# A lower bound from sets of anticommuting Pauli strings: one N–N π bond of trans-diazene with its N3–H4 bond stretched to 1.45 Å

trans-diazene (H₂N₂, SMILES [H]/N=N/[H], with its heavy atoms numbered from the left), with its N3–H4 bond stretched from 1.04 to 1.45 Å. Bond lengths in Å: N2–N3 1.23. We keep 2 electrons in 2 localized RHF/6-31G* orbitals, and freeze the other 14. Filled in the mean field: 1 = π(N2–N3). Empty: 2 = π*(N2–N3).

H = Σ h_pq E_pq + ½ Σ (pq|rs) (E_pq E_rs − δ_qr E_ps), where E_pq = a†_p↑ a_q↑ + a†_p↓ a_q↓. It is defined by these rounded integrals, in units of 5 millihartree, with h_pq = h_qp and (pq|rs) = (qp|rs) = (rs|pq). Any others are zero.
h11 = −212, h22 = −146
(11|11) = 107, (11|22) = 109, (22|22) = 117
(12|12) = 34
(22|12) = −1

Proved bounds are rounded outwards, and the gaps between them come from the printed numbers. Means, estimates and other approximate numbers below are rounded one at a time, so a list of them can miss its exact total in the last digit, and one that shows as zero may just be small. The bounds and gains that are used to compare choices come from unrounded coefficients, so a proof with rounded ones can differ from them. Choices that are combined are tuned again together, so their gains do not simply add.

The aim is to bound the lowest energy E with one up and one down electron from below, mainly by using which terms of H anticommute.

## Pauli strings

Give each spin orbital a qubit, and write a string as its 2 up qubits, a dot and its 2 down qubits. The Jordan–Wigner mapping turns an occupation into (1 − Z)/2, and a hop a†_p a_q + a†_q a_p into (XZ…ZX + YZ…ZY)/2, running from p to q. With fixed numbers of up and down electrons, exchanging X and Y in a half that has an even number of each, as all of ours do, leaves a string's mean unchanged, and so does exchanging the two halves, in a ground state that is even or odd under reversing all spins. So we may add up the coefficients of such equivalent strings, and later use whichever of them is convenient. Then E is the mean, in that ground state, of
−210 + 66.5 ZI·II − 4.5 IZ·II + 37.5 ZZ·II + 26.75 ZI·ZI + 54.5 ZI·IZ + 29.25 IZ·IZ − XX·II + XX·IZ + 34 XX·XX

Each string P has P² = 1, so 1 ± P = (1 ± P)²/2 is a square. Bounding every string by itself gives E ≥ −210 − 255 = −465.

## A trial state

H is small enough to diagonalize numerically, so we use the ground state and its energy to choose a short trial state, allowing up to nine configurations and 36 determinants in all. For an upper bound, mix these configurations, where |20⟩ means a†_1↑ a†_1↓ acting on the vacuum, and so on:
φ1 = |20⟩
φ2 = |02⟩
The determinant |20⟩ has the energy −2·212 + 107 = −317. By the Slater–Condon rules, the lower triangle of ⟨φi|H + 317|φj⟩ is
φ1: 0
φ2: 34, 142
Take ψ = 20 φ1 − 5 φ2. Then ⟨ψ|H + 317|ψ⟩ = −3250 and ⟨ψ|ψ⟩ = 425, so E ≤ −317 − 3250/425 ≤ −324.64.

## Using the numbers of electrons

A term c P wastes |c| + c ⟨P⟩, which we work out, like the later slacks and sums of squares, from unrounded means. In ψ, the strings with only Z waste about 120.4, and the others waste 20.0. But the numbers of electrons are fixed, so
M↑ = ZI·II + IZ·II
is zero. So we can add ½ (M B + B M) for any B, which is the product M B without the pairs of strings that anticommute. Each string in B adds its coefficient to all its products with a single Z, so it can reduce several of them at once. We can also subtract a product (1 ± P)(1 ± P′) of commuting strings, which is a square, and wastes little if one factor nearly vanishes in ψ. We let B have a constant, each single Z and each hop with a nonzero (pq|rr), and allow every product in which P and P′ are single Z, or are ZZ that share a Z. We expect good multiples to cancel the strings whose signs are wrong for ψ, and to leave large ones with the right sign, as the next step will need those. To find the multiples, we don't use ψ, but look ahead, and tune them for a high bound together with sets of anticommuting strings of any size, with a small penalty on the products. We keep those multiples throughout, though others may suit single strings or pairs better. With multiples that were tuned numerically, together with anticommuting sets, adding
M↑ (−26 II·ZI − 28.75 II·IZ)
and subtracting
0.75(1 + ZI·II)(1 + II·ZI) + 0.5(1 − IZ·II)(1 − II·IZ)
leaves the constant −211.25 and these strings.

| string | coefficient | mean in ψ |
| --- | --- | --- |
| ZI·II | 65 | −0.88 |
| IZ·II | −3.5 | 0.88 |
| ZZ·II | 37.5 | −1.00 |
| ZI·IZ | −0.25 | −1.00 |
| XX·II | −1 | 0.00 |
| XX·IZ | 1 | 0.00 |
| XX·XX | 34 | −0.47 |

The products waste about 0.3. Now the strings with only Z waste about 8.6 and the others 20.0, and bounding each by itself gives E ≥ −211.25 − 142.25 = −353.5.

## Pairs of anticommuting strings

Two strings anticommute when the number of places at which they have different letters, neither of them I, is odd. If all the strings in A = Σ c P anticommute with each other, their cross terms cancel and A² = Σ c². So for any r ≥ √(Σ c²), r + A ≥ (r + A)²/2r ≥ 0, and the whole set costs r in place of Σ |c|. We take r to be that root, rounded up. A small term x that joins a large term z then adds only about x²/2z. So we expect a string whose mean is small to do best with a partner that is large and already has the right sign. A large string can be divided among several sets, and it is best divided in proportion to the sizes of its partners.

Searching numerically through the ten inequivalent pairs for the best bound, and then dropping any that add little, gives these.

| set | r | slack in ψ |
| --- | --- | --- |
| −1.7 IZ·II − XX·II | 1.98 | 0.48 |
| −1.8 IZ·II + XX·IZ | 2.06 | 0.47 |
| 65 ZI·II + 34 XX·XX | 73.36 | 0.01 |

That leaves, outside any set,
37.5 ZZ·II − 0.25 ZI·IZ
whose sizes add up to 37.75, with a slack of about 0.50 in ψ.
Hence E ≥ −211.25 − 1.98 − 2.06 − 73.36 − 37.75 = −326.4.

## Larger sets

The same square shows that the means of anticommuting strings obey the uncertainty relation Σ ⟨P⟩² ≤ 1. The bound above, with its best shares, would be reached if each string had the mean −c/r of its set, or ±1 outside any set. A larger set can help only if those means break the relation. Repeat the numerical search, with sets of any size. Its result includes one larger set. The table has that one, and for comparison two random sets, cut to their three largest strings. The last column is what each would add alone to the pairs' bound (computed, not proved).

| source | strings | means that reach the bound | their sum of squares | the same sum in ψ | gain |
| --- | --- | --- | --- | --- | --- |
| the search | ZI·II, XX·IZ, XX·XX | −0.89, −0.50, −0.46 | 1.25 | 1.00 | 0.4 |
| random | IZ·II, XX·IZ, XX·XX | 0.87, −0.50, −0.46 | 1.21 | 1.00 | 0.2 |
| random | ZI·IZ, XX·II, IZ·XX | 1.00, 0.50, −0.50 | 1.49 | 1.00 | 0.1 |

In full, that search gives these sets.

| set | r | slack in ψ |
| --- | --- | --- |
| −3.5 IZ·II − XX·II | 3.65 | 0.56 |
| 65 ZI·II + XX·IZ + 34 XX·XX | 73.37 | 0.02 |

That leaves, outside any set,
37.5 ZZ·II − 0.25 ZI·IZ
whose sizes add up to 37.75, with a slack of about 0.50 in ψ.
Hence E ≥ −211.25 − 3.65 − 73.37 − 37.75 = −326.02.

The earlier tuning of the multiples and sets together, with nothing rounded or dropped, had reached about −325.49 (computed, not proved).

## Result

So −326.02 ≤ E ≤ −324.64 is proved for this Hamiltonian. The window is 1.38 wide (about 6.9 millihartree). Diagonalizing in floating point gives E ≈ −324.72, which isn't part of the proof.

# The same method for two C–C σ bonds of methylcyclopropane

Methylcyclopropane (C₄H₈, SMILES CC1CC1, with its heavy atoms numbered from the left). Bond lengths in Å: C1–C2 1.51; C2–C3 1.50. We keep 4 electrons in 4 atom-centred combinations of RHF/6-31G orbitals, and freeze the other 28. They are 1 = sp(C2→C3), 2 = sp(C3→C2), 3 = sp(C1→C2), 4 = sp(C2→C1). Only the Coulomb integrals (pp|qq) and the larger exchange integrals (pq|pq) are kept, and the mean field of the others is included in h.

H = Σ h_pq E_pq + ½ Σ (pq|rs) (E_pq E_rs − δ_qr E_ps), where E_pq = a†_p↑ a_q↑ + a†_p↓ a_q↓. It is defined by these rounded integrals, in units of 10 millihartree, with h_pq = h_qp and (pq|rs) = (qp|rs) = (rs|pq). Any others are zero.
h11 = −186, h22 = −148, h33 = −152, h44 = −190, h12 = −40, h13 = −3, h14 = −6, h23 = −5, h24 = −3, h34 = −44
(11|11) = 78, (11|22) = 46, (11|33) = 37, (11|44) = 65, (22|22) = 76, (22|33) = 25, (22|44) = 35, (33|33) = 78, (33|44) = 49, (44|44) = 82
(14|14) = 7

The aim is to bound the lowest energy E with two up and two down electrons from below, mainly by using which terms of H anticommute.

## Pauli strings

Give each spin orbital a qubit, and write a string as its 4 up qubits, a dot and its 4 down qubits. With fixed numbers of up and down electrons, exchanging X and Y in a half that has an even number of each, as all of ours do, leaves a string's mean unchanged, and so does exchanging the two halves, in a ground state that is even or odd under reversing all spins. So we may add up the coefficients of such equivalent strings, and later use whichever of them is convenient. Then E is the mean, in that ground state, of
−344 + 2.5 ZIII·IIII + 4 IZII·IIII + 2 IIZI·IIII + 3.5 IIIZ·IIII + 23 ZZII·IIII + 18.5 ZIZI·IIII + 29 ZIIZ·IIII + 19.5 ZIII·ZIII + 23 ZIII·IZII + 18.5 ZIII·IIZI + 32.5 ZIII·IIIZ + 12.5 IZZI·IIII + 17.5 IZIZ·IIII + 19 IZII·IZII + 12.5 IZII·IIZI + 17.5 IZII·IIIZ + 24.5 IIZZ·IIII + 19.5 IIZI·IIZI + 24.5 IIZI·IIIZ + 20.5 IIIZ·IIIZ − 80 XXII·IIII − 6 XZXI·IIII − 12 XZZX·IIII − 10 IXXI·IIII − 6 IXZX·IIII − 88 IIXX·IIII + 7 XZZX·XZZX

Bounding every string by itself gives E ≥ −344 − 553 = −897.

## A trial state

H is small enough to diagonalize numerically, so we use the ground state and its energy to choose a short trial state, allowing up to nine configurations and 36 determinants in all. For an upper bound, mix these configurations, where |↑↓02⟩ means a†_1↑ a†_2↓ a†_4↑ a†_4↓ acting on the vacuum, and so on:
φ1 = |↑↓↑↓⟩ − |↑↓↓↑⟩ − |↓↑↑↓⟩ + |↓↑↓↑⟩
φ2 = |↑↓02⟩ − |↓↑02⟩
φ3 = |↑↓20⟩ − |↓↑20⟩
φ4 = |02↑↓⟩ − |02↓↑⟩
φ5 = |0202⟩
φ6 = |0220⟩
φ7 = |20↑↓⟩ − |20↓↑⟩
φ8 = |2020⟩
φ9 = |2002⟩
The determinant |↑↓↑↓⟩ has the energy −186 − 148 − 152 − 190 + 46 + 37 + 65 + 25 + 35 + 49 = −419. By the Slater–Condon rules, the lower triangle of ⟨φi|H + 419|φj⟩ is
φ1: −14
φ2: −176, 52
φ3: −176, 0, 58
φ4: −160, 0, 0, 52
φ5: 0, −80, 0, −88, 41
φ6: 0, 0, −80, −88, 0, 73
φ7: −160, 0, 0, 0, 0, 0, 58
φ8: 0, 0, −80, 0, 0, 0, −88, 47
φ9: 0, −80, 0, 0, 0, 0, −88, 0, 73
Take ψ = 20 φ1 + 17 φ2 + 17 φ3 + 17 φ4 + 15 φ5 + 13 φ6 + 16 φ7 + 14 φ8 + 13 φ9. Then ⟨ψ|H + 419|ψ⟩ = −660791 and ⟨ψ|ψ⟩ = 4605, so E ≤ −419 − 660791/4605 ≤ −562.49.

## Using the numbers of electrons

A term c P wastes |c| + c ⟨P⟩, which we work out, like the later slacks and sums of squares, from unrounded means. In ψ, the strings with only Z waste about 290.5, because they can't all take their best signs at once, and the others waste 44.0. But the numbers of electrons are fixed, so
M↑ = ZIII·IIII + IZII·IIII + IIZI·IIII + IIIZ·IIII
is zero. So we can add ½ (M B + B M) for any B, which is the product M B without the pairs of strings that anticommute. With multiples that were tuned numerically, together with anticommuting sets, adding
M↑ (−2.75 − 14.25 ZIII·IIII − 4.25 IZII·IIII − 8.25 IIZI·IIII − 14.75 IIIZ·IIII − 15 IIII·ZIII − 5.5 IIII·IZII − 7 IIII·IIZI − 17.5 IIII·IIIZ)
and subtracting
2.5(1 + ZZII·IIII)(1 + ZIII·IZII)
leaves the constant −388 and these strings.

| string | coefficient | mean in ψ |
| --- | --- | --- |
| ZIII·IIII | −0.25 | 0.02 |
| IZII·IIII | 1.25 | −0.02 |
| IIZI·IIII | −0.75 | 0.01 |
| IIIZ·IIII | 0.75 | −0.01 |
| ZZII·IIII | 2 | −1.00 |
| ZIZI·IIII | −4 | 0.02 |
| ZIII·ZIII | 4.5 | −0.20 |
| ZIII·IIZI | −3.5 | 0.02 |
| IZIZ·IIII | −1.5 | 0.02 |
| IZII·IZII | 11 | −0.20 |
| IZII·IIIZ | −5.5 | 0.02 |
| IIZZ·IIII | 1.5 | −1.00 |
| IIZI·IIZI | 12.5 | −0.17 |
| IIIZ·IIIZ | 3 | −0.17 |
| XXII·IIII | −80 | 0.98 |
| XZXI·IIII | −6 | 0.00 |
| XZZX·IIII | −12 | 0.00 |
| IXXI·IIII | −10 | 0.00 |
| IXZX·IIII | −6 | 0.00 |
| IIXX·IIII | −88 | 0.99 |
| XZZX·XZZX | 7 | 0.00 |

The product wastes about 0.0. Now the strings with only Z waste about 42.5 and the others 44.0, and bounding each by itself gives E ≥ −388 − 261 = −649.

## Pairs of anticommuting strings

Searching numerically through the 74 inequivalent pairs for the best bound, and then dropping any that add little, gives these.

| set | r | slack in ψ |
| --- | --- | --- |
| 1.25 IZII·IIII − 2.2 XXII·IIII | 2.54 | 0.36 |
| 4.5 ZIII·ZIII − 8 XXII·IIII | 9.18 | 0.46 |
| 11 IZII·IZII − 19.7 XXII·IIII | 22.57 | 1.11 |
| −21.5 XXII·IIII − 12 XZZX·IIII | 24.63 | 3.57 |
| −17.9 XXII·IIII − 10 IYYI·IIII | 20.51 | 2.98 |
| −10.7 XXII·IIII − 6 IYZY·IIII | 12.27 | 1.79 |
| 0.75 IIIZ·IIII − 1.5 IIXX·IIII | 1.68 | 0.20 |
| −4 ZIZI·IIII − 8.2 IIXX·IIII | 9.13 | 0.98 |
| −1.5 IZIZ·IIII − 3.1 IIXX·IIII | 3.45 | 0.37 |
| 3 IIIZ·IIIZ − 6.2 IIXX·IIII | 6.89 | 0.28 |
| 12.5 IIZI·IIZI − 25.8 IIYY·IIII | 28.67 | 1.15 |
| −6 XZXI·IIII − 12.3 IIYY·IIII | 13.69 | 1.57 |
| −5.5 IZII·IIIZ − 11.3 IIII·IIXX | 12.57 | 1.34 |
| −3.5 ZIII·IIZI − 7.2 IIII·IIYY | 8.01 | 0.85 |
| 2 ZZII·IIII + XZZX·XZZX | 2.24 | 0.24 |
| −12.4 IIXX·IIII + 6 XZZX·XZZX | 13.78 | 1.57 |

That leaves, outside any set,
−0.25 ZIII·IIII − 0.75 IIZI·IIII + 1.5 IIZZ·IIII
whose sizes add up to 2.5, with a slack of about 0.99 in ψ.
Hence E ≥ −388 − 2.54 − 9.18 − 22.57 − 24.63 − 20.51 − 12.27 − 1.68 − 9.13 − 3.45 − 6.89 − 28.67 − 13.69 − 12.57 − 8.01 − 2.24 − 13.78 − 2.5 = −582.31.

## Larger sets

Repeat the numerical search, with sets of any size. Its result includes ten larger sets. The table has the three with the largest r, and for comparison four random sets, cut to their three largest strings. The last column is what each would add alone to the pairs' bound (computed, not proved).

| source | strings | means that reach the bound | their sum of squares | the same sum in ψ | gain |
| --- | --- | --- | --- | --- | --- |
| the search | IIZI·IIZI, XZXI·IIII, IXXI·IIII, IIYY·IIII | −0.44, 0.44, 0.49, 0.90 | 1.43 | 1.00 | 5.1 |
| the search | IZII·IZII, XXII·IIII, IYYI·IIII, IYZY·IIII | −0.49, 0.87, 0.49, 0.49 | 1.48 | 1.00 | 4.8 |
| the search | IZII·IIIZ, IIII·XZZX, IIII·IXZX, IIII·IIXX | 0.44, 0.49, 0.49, 0.90 | 1.48 | 0.97 | 3.2 |
| random | ZZII·IIII, IXXI·IIII, IXZX·IIII | −0.90, 0.49, 0.49 | 1.29 | 1.00 | 0.3 |
| random | IZIZ·IIII, XZZX·IIII, IIXX·IIII | 0.44, 0.49, 0.90 | 1.24 | 0.97 | 0.7 |
| random | XXII·IIII, XZXI·IIII, XZZX·IIII | 0.87, 0.44, 0.49 | 1.19 | 0.96 | 1.8 |
| random | XXII·IIII, XZXI·IIII, XZZX·XZZX | 0.87, 0.44, −0.44 | 1.14 | 0.96 | 0.3 |

In full, that search gives these sets.

| set | r | slack in ψ |
| --- | --- | --- |
| 4.5 ZIII·ZIII − 19.7 XXII·IIII − 1.6 XZXI·IIII − 4.5 XZZX·IIII | 20.77 | 0.59 |
| 1.25 IZII·IIII − 4.2 XXII·IIII − 0.5 IYYI·IIII − 0.3 IYZY·IIII | 4.43 | 0.29 |
| 11 IZII·IZII − 36.8 XXII·IIII − 4.6 IYYI·IIII − 2.9 IYZY·IIII | 38.8 | 0.59 |
| 3 IIIZ·IIIZ − 2.7 XZZX·IIII − 0.9 IXZX·IIII − 11.6 IIXX·IIII | 12.32 | 0.39 |
| 12.5 IIZI·IIZI − 3.3 XZXI·IIII − 4.9 IXXI·IIII − 39 IIYY·IIII | 41.38 | 0.86 |
| −5.5 IZII·IIIZ − 4.8 IIII·XZZX − 1.7 IIII·IXZX − 21.2 IIII·IIXX | 22.49 | 1.51 |
| −1.5 IZIZ·IIII − 5.6 XXII·IIII + 1.1 XZZX·XZZX | 5.91 | 0.40 |
| −3.5 ZIII·IIZI − 13.7 XXII·IIII − 1.1 XZXI·IIII + 2.7 XZZX·XZZX | 14.44 | 0.96 |
| −4 ZIZI·IIII − 13.6 IIXX·IIII + 2.7 XZZX·XZZX | 14.44 | 0.97 |
| 0.75 IIIZ·IIII − 0.2 IXZX·IIII − 2.6 IIXX·IIII + 0.5 XZZX·XZZX | 2.76 | 0.19 |

That leaves, outside any set,
−0.25 ZIII·IIII − 0.75 IIZI·IIII + 2 ZZII·IIII + 1.5 IIZZ·IIII
whose sizes add up to 4.5, with a slack of about 0.99 in ψ.
Hence E ≥ −388 − 20.77 − 4.43 − 38.8 − 12.32 − 41.38 − 22.49 − 5.91 − 14.44 − 14.44 − 2.76 − 4.5 = −570.24.

## Result

So −570.24 ≤ E ≤ −562.49 is proved for this Hamiltonian. The window is 7.75 wide (about 78 millihartree). Diagonalizing in floating point gives E ≈ −562.67, which isn't part of the proof.

# The same method for two C–C σ bonds of methylcyclopropane with its C1–C2 bond stretched to 2.10 Å

Methylcyclopropane (C₄H₈, SMILES CC1CC1, with its heavy atoms numbered from the left), with its C1–C2 bond stretched from 1.51 to 2.10 Å. Bond lengths in Å: C2–C3 1.50. We keep 4 electrons in 4 atom-centred combinations of RHF/6-31G orbitals, and freeze the other 28. They are 1 = sp(C2→C3), 2 = sp(C3→C2), 3 = sp(C1→C2), 4 = sp(C2→C1). Only the Coulomb integrals (pp|qq) and the larger exchange integrals (pq|pq) are kept, and the mean field of the others is included in h. Off-diagonal elements of h that are smaller than 20 millihartree are dropped.

H = Σ h_pq E_pq + ½ Σ (pq|rs) (E_pq E_rs − δ_qr E_ps), where E_pq = a†_p↑ a_q↑ + a†_p↓ a_q↓. It is defined by these rounded integrals, in units of 10 millihartree, with h_pq = h_qp and (pq|rs) = (qp|rs) = (rs|pq). Any others are zero.
h11 = −174, h22 = −143, h33 = −126, h44 = −170, h12 = −40, h14 = −6, h23 = −2, h34 = −18
(11|11) = 78, (11|22) = 46, (11|33) = 28, (11|44) = 60, (22|22) = 76, (22|33) = 20, (22|44) = 34, (33|33) = 66, (33|44) = 36, (44|44) = 70
(14|14) = 6

The aim is to bound the lowest energy E with two up and two down electrons from below, mainly by using which terms of H anticommute.

## Pauli strings

Give each spin orbital a qubit, and write a string as its 4 up qubits, a dot and its 4 down qubits. With fixed numbers of up and down electrons, exchanging X and Y in a half that has an even number of each, as all of ours do, leaves a string's mean unchanged, and so does exchanging the two halves, in a ground state that is even or odd under reversing all spins. So we may add up the coefficients of such equivalent strings, and later use whichever of them is convenient. Then E is the mean, in that ground state, of
−319.5 + 4 ZIII·IIII + 5 IZII·IIII + 9 IIZI·IIII + 8 IIIZ·IIII + 23 ZZII·IIII + 14 ZIZI·IIII + 27 ZIIZ·IIII + 19.5 ZIII·ZIII + 23 ZIII·IZII + 14 ZIII·IIZI + 30 ZIII·IIIZ + 10 IZZI·IIII + 17 IZIZ·IIII + 19 IZII·IZII + 10 IZII·IIZI + 17 IZII·IIIZ + 18 IIZZ·IIII + 16.5 IIZI·IIZI + 18 IIZI·IIIZ + 17.5 IIIZ·IIIZ − 80 XXII·IIII − 12 XZZX·IIII − 4 IXXI·IIII − 36 IIXX·IIII + 6 XZZX·XZZX

Bounding every string by itself gives E ≥ −319.5 − 457.5 = −777.

## A trial state

H is small enough to diagonalize numerically, so we use the ground state and its energy to choose a short trial state, allowing up to nine configurations and 36 determinants in all. For an upper bound, mix these configurations, where |02↑↓⟩ means a†_2↑ a†_2↓ a†_3↑ a†_4↓ acting on the vacuum, and so on:
φ1 = |↑↓↑↓⟩ − |↑↓↓↑⟩ − |↓↑↑↓⟩ + |↓↑↓↑⟩
φ2 = |02↑↓⟩ − |02↓↑⟩
φ3 = |20↑↓⟩ − |20↓↑⟩
φ4 = |↑↓20⟩ − |↓↑20⟩
φ5 = |2020⟩
φ6 = |0220⟩
φ7 = |↑↓02⟩ − |↓↑02⟩
φ8 = |0202⟩
φ9 = |2002⟩
The determinant |↑↓↑↓⟩ has the energy −174 − 143 − 126 − 170 + 46 + 28 + 60 + 20 + 34 + 36 = −389. By the Slater–Condon rules, the lower triangle of ⟨φi|H + 389|φj⟩ is
φ1: −12
φ2: −160, 54
φ3: −160, 0, 58
φ4: −72, 0, 0, 56
φ5: 0, 0, −36, −80, 45
φ6: 0, −36, 0, −80, 0, 73
φ7: −72, 0, 0, 0, 0, 0, 60
φ8: 0, −36, 0, 0, 0, 0, −80, 45
φ9: 0, 0, −36, 0, 0, 0, −80, 0, 77
Take ψ = 20 φ1 + 17 φ2 + 16 φ3 + 13 φ4 + 12 φ5 + 10 φ6 + 13 φ7 + 12 φ8 + 10 φ9. Then ⟨ψ|H + 389|ψ⟩ = −356654 and ⟨ψ|ψ⟩ = 3854, so E ≤ −389 − 356654/3854 ≤ −481.54.

## Using the numbers of electrons

A term c P wastes |c| + c ⟨P⟩, which we work out, like the later slacks and sums of squares, from unrounded means. In ψ, the strings with only Z waste about 269.0, because they can't all take their best signs at once, and the others waste 26.5. But the numbers of electrons are fixed, so
M↑ = ZIII·IIII + IZII·IIII + IIZI·IIII + IIIZ·IIII
is zero. So we can add ½ (M B + B M) for any B, which is the product M B without the pairs of strings that anticommute. With multiples that were tuned numerically, together with anticommuting sets, adding
M↑ (−5 − 16 ZIII·IIII − 6 IZII·IIII − 4 IIZI·IIII − 11 IIIZ·IIII − 17.5 IIII·ZIII − 4.5 IIII·IZII − 5.5 IIII·IIZI − 12.5 IIII·IIIZ)
and subtracting
3(1 + IIZI·IIII)(1 + IIIZ·IIII) + 0.5(1 + IIZI·IIII)(1 + IIII·IIZI) + (1 + ZZII·IIII)(1 + ZIII·IZII) + 0.75(1 − ZIZI·IIII)(1 − ZIII·IIZI)
leaves the constant −361.75 and these strings.

| string | coefficient | mean in ψ |
| --- | --- | --- |
| ZIII·IIII | −1 | 0.02 |
| ZIZI·IIII | −5.25 | 0.02 |
| ZIII·ZIII | 2 | −0.18 |
| ZIII·IIZI | −8.25 | 0.02 |
| IZII·IZII | 13.5 | −0.18 |
| IIZI·IIZI | 9.75 | −0.40 |
| IIIZ·IIIZ | 5 | −0.40 |
| XXII·IIII | −80 | 0.98 |
| XZZX·IIII | −12 | 0.00 |
| IXXI·IIII | −4 | 0.00 |
| IIXX·IIII | −36 | 0.92 |
| XZZX·XZZX | 6 | 0.00 |

The products waste about 0.7. Now the strings with only Z waste about 35.8 and the others 26.5, and bounding each by itself gives E ≥ −361.75 − 182.75 = −544.5.

## Pairs of anticommuting strings

Searching numerically through the 27 inequivalent pairs for the best bound, and then dropping any that add little, gives these.

| set | r | slack in ψ |
| --- | --- | --- |
| −5.25 ZIZI·IIII − 9.3 XXII·IIII | 10.68 | 1.43 |
| 2 ZIII·ZIII − 3.5 XXII·IIII | 4.04 | 0.24 |
| −8.25 ZIII·IIZI − 14.6 XXII·IIII | 16.77 | 2.25 |
| 13.5 IZII·IZII − 23.7 XXII·IIII | 27.28 | 1.57 |
| −11.2 XXII·IIII − 6.3 XZZX·IIII | 12.86 | 1.86 |
| −7.1 XXII·IIII − 4 IYYI·IIII | 8.15 | 1.18 |
| 5 IIIZ·IIIZ − 8.8 IIXX·IIII | 10.13 | 0.09 |
| −5.7 XZZX·IIII − 10 IIXX·IIII | 11.52 | 2.36 |
| 9.75 IIZI·IIZI − 17.2 IIYY·IIII | 19.78 | 0.16 |
| −10.6 XXII·IIII + 6 XZZX·XZZX | 12.19 | 1.78 |

That leaves, outside any set,
−ZIII·IIII
whose sizes add up to 1, with a slack of about 0.98 in ψ.
Hence E ≥ −361.75 − 10.68 − 4.04 − 16.77 − 27.28 − 12.86 − 8.15 − 10.13 − 11.52 − 19.78 − 12.19 − 1 = −496.15.

## Larger sets

Repeat the numerical search, with sets of any size. Its result includes seven larger sets. The table has the three with the largest r, and for comparison four random sets, cut to their three largest strings. The last column is what each would add alone to the pairs' bound (computed, not proved).

| source | strings | means that reach the bound | their sum of squares | the same sum in ψ | gain |
| --- | --- | --- | --- | --- | --- |
| the search | IZII·IZII, XXII·IIII, IYYI·IIII | −0.49, 0.87, 0.49 | 1.24 | 1.00 | 1.7 |
| the search | ZIII·IIZI, XXII·IIII, XZZX·IIII | 0.49, 0.87, 0.49 | 1.24 | 0.96 | 2.5 |
| the search | IIZI·IIZI, IXXI·IIII, IIYY·IIII | −0.49, 0.49, 0.87 | 1.24 | 1.00 | 1.6 |
| random | ZIZI·IIII, XXII·IIII, IYYI·IIII | 0.49, 0.87, 0.49 | 1.24 | 0.96 | 1.3 |
| random | ZIZI·IIII, XXII·IIII, XZZX·XZZX | 0.49, 0.87, −0.49 | 1.24 | 0.96 | 1.6 |
| random | ZIII·ZIII, XXII·IIII, XZZX·IIII | −0.49, 0.87, 0.49 | 1.24 | 1.00 | 0.8 |
| random | ZIII·IIZI, IIII·IXXI, IIII·IIYY | 0.49, 0.49, 0.87 | 1.24 | 0.84 | 1.3 |

In full, that search gives these sets.

| set | r | slack in ψ |
| --- | --- | --- |
| 2 ZIII·ZIII − 5.8 XXII·IIII − 1.6 XZZX·IIII | 6.35 | 0.29 |
| −8.25 ZIII·IIZI − 23.8 XXII·IIII − 6.5 XZZX·IIII | 26.02 | 2.46 |
| 13.5 IZII·IZII − 30.9 XXII·IIII − 2.3 IYYI·IIII | 33.8 | 1.02 |
| 5 IIIZ·IIIZ − 3.9 XZZX·IIII − 14 IIXX·IIII | 15.37 | 0.56 |
| 9.75 IIZI·IIZI − 1.7 IXXI·IIII − 22 IIYY·IIII | 24.13 | 0.11 |
| −ZIII·IIII − 3.1 XXII·IIII + XZZX·XZZX | 3.41 | 0.35 |
| −5.25 ZIZI·IIII − 16.4 XXII·IIII + 5 XZZX·XZZX | 17.94 | 1.72 |

Hence E ≥ −361.75 − 6.35 − 26.02 − 33.8 − 15.37 − 24.13 − 3.41 − 17.94 = −488.77.

## Result

So −488.77 ≤ E ≤ −481.54 is proved for this Hamiltonian. The window is 7.23 wide (about 72 millihartree). Diagonalizing in floating point gives E ≈ −481.94, which isn't part of the proof.

# The same method for two C–C σ bonds of methylcyclopropane with its C1–C2 bond stretched to 3.75 Å

Methylcyclopropane (C₄H₈, SMILES CC1CC1, with its heavy atoms numbered from the left), with its C1–C2 bond stretched from 1.51 to 3.75 Å. Bond lengths in Å: C2–C3 1.50. We keep 4 electrons in 4 atom-centred combinations of RHF/6-31G orbitals, and freeze the other 28. They are 1 = sp(C2→C3), 2 = sp(C3→C2), 3 = sp(C1→C2), 4 = sp(C2→C1). Only the Coulomb integrals (pp|qq) and the larger exchange integrals (pq|pq) are kept, and the mean field of the others is included in h.

H = Σ h_pq E_pq + ½ Σ (pq|rs) (E_pq E_rs − δ_qr E_ps), where E_pq = a†_p↑ a_q↑ + a†_p↓ a_q↓. It is defined by these rounded integrals, in units of 10 millihartree, with h_pq = h_qp and (pq|rs) = (qp|rs) = (rs|pq). Any others are zero.
h11 = −160, h22 = −137, h33 = −88, h44 = −144, h12 = −39, h13 = 2, h14 = −5, h24 = 3, h34 = −5
(11|11) = 78, (11|22) = 46, (11|33) = 16, (11|44) = 56, (22|22) = 76, (22|33) = 14, (22|44) = 33, (33|33) = 54, (33|44) = 19, (44|44) = 59
(14|14) = 5

The aim is to bound the lowest energy E with two up and two down electrons from below, mainly by using which terms of H anticommute.

## Pauli strings

Give each spin orbital a qubit, and write a string as its 4 up qubits, a dot and its 4 down qubits. With fixed numbers of up and down electrons, exchanging X and Y in a half that has an even number of each, as all of ours do, leaves a string's mean unchanged, and so does exchanging the two halves, in a ground state that is even or odd under reversing all spins. So we may add up the coefficients of such equivalent strings, and later use whichever of them is convenient. Then E is the mean, in that ground state, of
−280.75 + 5.5 ZIII·IIII + 6 IZII·IIII + 12 IIZI·IIII + 9 IIIZ·IIII + 23 ZZII·IIII + 8 ZIZI·IIII + 25.5 ZIIZ·IIII + 19.5 ZIII·ZIII + 23 ZIII·IZII + 8 ZIII·IIZI + 28 ZIII·IIIZ + 7 IZZI·IIII + 16.5 IZIZ·IIII + 19 IZII·IZII + 7 IZII·IIZI + 16.5 IZII·IIIZ + 9.5 IIZZ·IIII + 13.5 IIZI·IIZI + 9.5 IIZI·IIIZ + 14.75 IIIZ·IIIZ − 78 XXII·IIII + 4 XZXI·IIII − 10 XZZX·IIII + 6 IXZX·IIII − 10 IIXX·IIII + 5 XZZX·XZZX

Bounding every string by itself gives E ≥ −280.75 − 393.75 = −674.5.

## A trial state

H is small enough to diagonalize numerically, so we use the ground state and its energy to choose a short trial state, allowing up to nine configurations and 36 determinants in all. For an upper bound, mix these configurations, where |02↑↓⟩ means a†_2↑ a†_2↓ a†_3↑ a†_4↓ acting on the vacuum, and so on:
φ1 = |↑↓↑↓⟩ − |↑↓↓↑⟩ − |↓↑↑↓⟩ + |↓↑↓↑⟩
φ2 = |02↑↓⟩ − |02↓↑⟩
φ3 = |20↑↓⟩ − |20↓↑⟩
φ4 = |↑↓20⟩ − |↓↑20⟩
φ5 = |2020⟩
φ6 = |0220⟩
φ7 = |↑↓02⟩ − |↓↑02⟩
φ8 = |0202⟩
φ9 = |2002⟩
The determinant |↑↓↑↓⟩ has the energy −160 − 137 − 88 − 144 + 46 + 16 + 56 + 14 + 33 + 19 = −345. By the Slater–Condon rules, the lower triangle of ⟨φi|H + 345|φj⟩ is
φ1: −10
φ2: −156, 56
φ3: −156, 0, 58
φ4: −20, 0, 0, 64
φ5: 0, 0, −10, −78, 45
φ6: 0, −10, 0, −78, 0, 81
φ7: −20, 0, 0, 0, 0, 0, 76
φ8: 0, −10, 0, 0, 0, 0, −78, 50
φ9: 0, 0, −10, 0, 0, 0, −78, 0, 88
Take ψ = 50 φ1 + 41 φ2 + 41 φ3 + 14 φ4 + 13 φ5 + 10 φ6 + 12 φ7 + 11 φ8 + 8 φ9. Then ⟨ψ|H + 345|ψ⟩ = −1233931 and ⟨ψ|ψ⟩ = 17858, so E ≤ −345 − 1233931/17858 ≤ −414.09.

## Using the numbers of electrons

A term c P wastes |c| + c ⟨P⟩, which we work out, like the later slacks and sums of squares, from unrounded means. In ψ, the strings with only Z waste about 228.7, because they can't all take their best signs at once, and the others waste 31.7. But the numbers of electrons are fixed, so
M↑ = ZIII·IIII + IZII·IIII + IIZI·IIII + IIIZ·IIII
is zero. So we can add ½ (M B + B M) for any B, which is the product M B without the pairs of strings that anticommute. With multiples that were tuned numerically, together with anticommuting sets, adding
M↑ (−7.25 − 11.5 ZIII·IIII − 7.75 IZII·IIII + IIZI·IIII − 8.75 IIIZ·IIII − 13.5 IIII·ZIII − 7 IIII·IZII − 9.5 IIII·IIIZ)
and subtracting
1.25(1 − ZIII·IIII)(1 − IZII·IIII) + 1.75(1 + IIZI·IIII)(1 + IIIZ·IIII) + 1.5(1 + IIZI·IIII)(1 + IIII·IIZI) + 2.5(1 + ZZII·IIII)(1 + ZIII·IZII) + 2.5(1 − ZIZI·IIII)(1 − ZIII·IIZI) + 5(1 + ZIIZ·IIII)(1 + ZIII·IIIZ)
leaves the constant −322.25 and these strings.

| string | coefficient | mean in ψ |
| --- | --- | --- |
| ZIII·IIII | −0.5 | 0.00 |
| ZIIZ·IIII | 0.25 | −0.01 |
| ZIII·ZIII | 6 | −0.20 |
| ZIII·IIZI | −3 | 0.01 |
| IZZI·IIII | 0.25 | −0.01 |
| IZII·IZII | 9.5 | −0.20 |
| IIZI·IIZI | 9.5 | −0.87 |
| IIIZ·IIIZ | 0.25 | −0.87 |
| XXII·IIII | −78 | 0.98 |
| XZXI·IIII | 4 | 0.00 |
| XZZX·IIII | −10 | 0.00 |
| IXZX·IIII | 6 | 0.00 |
| IIXX·IIII | −10 | 0.48 |
| XZZX·XZZX | 5 | 0.00 |

The products waste about 1.0. Now the strings with only Z waste about 17.7 and the others 31.7, and bounding each by itself gives E ≥ −322.25 − 142.25 = −464.5.

## Pairs of anticommuting strings

Searching numerically through the 39 inequivalent pairs for the best bound, and then dropping any that add little, gives these.

| set | r | slack in ψ |
| --- | --- | --- |
| −0.5 ZIII·IIII − 0.9 XXII·IIII | 1.03 | 0.15 |
| 6 ZIII·ZIII − 10.6 XXII·IIII | 12.19 | 0.63 |
| −3 ZIII·IIZI − 5.3 XXII·IIII | 6.1 | 0.89 |
| 9.5 IZII·IZII − 16.8 XXII·IIII | 19.3 | 0.97 |
| −7.1 XXII·IIII + 4 XZXI·IIII | 8.15 | 1.19 |
| −17.8 XXII·IIII − 10 XZZX·IIII | 20.42 | 2.98 |
| −10.6 XXII·IIII + 6 IYZY·IIII | 12.19 | 1.80 |
| 9.5 IIZI·IIZI − 10 IIYY·IIII | 13.8 | 0.67 |
| −8.9 XXII·IIII + 5 XZZX·XZZX | 10.21 | 1.49 |

That leaves, outside any set,
0.25 ZIIZ·IIII + 0.25 IZZI·IIII + 0.25 IIIZ·IIIZ
whose sizes add up to 0.75, with a slack of about 0.53 in ψ.
Hence E ≥ −322.25 − 1.03 − 12.19 − 6.1 − 19.3 − 8.15 − 20.42 − 12.19 − 13.8 − 10.21 − 0.75 = −426.39.

## Larger sets

Repeat the numerical search, with sets of any size. Its result includes five larger sets. The table has the three with the largest r, and for comparison four random sets, cut to their three largest strings. The last column is what each would add alone to the pairs' bound (computed, not proved).

| source | strings | means that reach the bound | their sum of squares | the same sum in ψ | gain |
| --- | --- | --- | --- | --- | --- |
| the search | ZIII·ZIII, XXII·IIII, XZXI·IIII, XZZX·IIII | −0.49, 0.87, −0.49, 0.49 | 1.48 | 1.00 | 3.5 |
| the search | IZII·IZII, XXII·IIII, IYZY·IIII | −0.49, 0.87, −0.49 | 1.24 | 1.00 | 2.0 |
| the search | ZIII·IIZI, XXII·IIII, XZXI·IIII, XZZX·XZZX | 0.49, 0.87, −0.49, −0.49 | 1.48 | 0.96 | 2.3 |
| random | ZIIZ·IIII, IXZX·IIII, IIXX·IIII | −1.00, −0.49, 0.73 | 1.77 | 0.23 | 0.1 |
| random | ZIII·IIZI, IIII·XZXI, IIII·IIYY | 0.49, −0.49, 0.73 | 1.01 | 0.23 | 0.0 |
| random | ZIII·IIZI, IIII·XZXI, XZZX·XZZX | 0.49, −0.49, −0.49 | 0.72 | 0.00 | 0.0 |
| random | ZIII·IIZI, IIII·IIXX, XZZX·XZZX | 0.49, 0.73, −0.49 | 1.01 | 0.23 | 0.0 |

In full, that search gives these sets.

| set | r | slack in ψ |
| --- | --- | --- |
| 6 ZIII·ZIII − 31.5 XXII·IIII + 2.1 XZXI·IIII − 10 XZZX·IIII | 33.66 | 1.61 |
| 9.5 IZII·IZII − 29.9 XXII·IIII + 6 IYZY·IIII | 31.95 | 0.79 |
| 9.5 IIZI·IIZI + 0.8 XZXI·IIII − 10 IIYY·IIII | 13.82 | 0.69 |
| −0.5 ZIII·IIII − 2.4 XXII·IIII + 0.2 XZXI·IIII + 0.7 XZZX·XZZX | 2.56 | 0.21 |
| −3 ZIII·IIZI − 14.2 XXII·IIII + 0.9 XZXI·IIII + 4.3 XZZX·XZZX | 15.17 | 1.23 |

That leaves, outside any set,
0.25 ZIIZ·IIII + 0.25 IZZI·IIII + 0.25 IIIZ·IIIZ
whose sizes add up to 0.75, with a slack of about 0.53 in ψ.
Hence E ≥ −322.25 − 33.66 − 31.95 − 13.82 − 2.56 − 15.17 − 0.75 = −420.16.

## Result

So −420.16 ≤ E ≤ −414.09 is proved for this Hamiltonian. The window is 6.07 wide (about 61 millihartree). Diagonalizing in floating point gives E ≈ −414.79, which isn't part of the proof.